Two electrons in a hard sphere of radius 0.5

In atomic units two electrons have H = −½∇₁² − ½∇₂² + 1/r₁₂, in the continuum ball r < 0.5, with ψ = 0 at its wall. Enclose E, the second ³S level.

Bounds are rounded outwards (lower ones, floors and orbital energies down, and upper ones and Ritz values up). Gaps and differences come from the printed numbers.

Inside the ball 1/r₁₂ ≥ 1, which leaves independent electrons. Their orbitals, bounded by local energies and named as in hydrogen, put floors under the first levels. The last column is an estimate from above, from the largest basis below.
level | orbitals | their energies | floor | Ritz value
1 | 1s 2s | 19.73, 78.95 | 99.68 | 101.69
2 | 2p 3p | 40.38, 119.35 | 160.73 | 162.89
3 | 1s 3s | 19.73, 177.65 | 198.38 | 200.71
4 | 3d 4d | 66.43, 165.43 | 232.86 | 234.96
Given a floor ρ under level 3, Temple's inequality is E ≥ ⟨H⟩ − variance/(ρ − ⟨H⟩) for ⟨H⟩ < ρ. Lehmann's method optimizes it, and can use any later floor that exceeds the previous level's Ritz value, as at levels 3 and 4.

Let x₁, x₂ and x₁₂ be the distances in units of the radius. Trial functions are (1 − x₁)(1 − x₂) times a polynomial Q in them.

All Q up to a given degree, with gaps relative to ⟨1/r₁₂⟩ ≈ 3.13:
degree | functions | level whose floor is used | Lehmann lower | Ritz upper | relative gap | seconds, given the integrals
2 | 3 | 3 | 88 | 182 | 30 | 0.01
3 | 7 | 4 | 101 | 170.3 | 22 | 0.01
4 | 13 | 4 | 159.1 | 163.9 | 1.5 | 0.01
5 | 22 | 4 | 161.6 | 163.02 | 0.45 | 0.01
7 | 50 | 4 | 162.861 | 162.88143 | 0.0065 | 0.01
9 | 95 | 4 | 162.88032 | 162.8804335 | 3.6e-5 | 0.02
11 | 161 | 4 | 162.88042967 | 162.88043002 | 1.1e-7 | 0.03
The first of these printed bounds to beat the floor 160.73 is at degree 5.

At degree 5, keeping only some powers of x₁₂, with the best Ritz value standing for E:
powers | functions | Lehmann | Ritz | E − Lehmann | Ritz − E
0 only | 9 | no bound | 201.46 | – | 39
0, 2, 4 | 14 | 160.7 | 163.21 | 2.2 | 0.33
0, 1 | 15 | 158.1 | 165.3 | 4.8 | 2.4

The best function's kinetic energy is 159.8 (uncertified). As the radius varies:
radius | lower | upper
0.3 | 448.9646 | 448.9647
0.4 | 253.5223 | 253.5224
0.5 | 162.8804 | 162.8805
0.6 | 113.5455 | 113.5456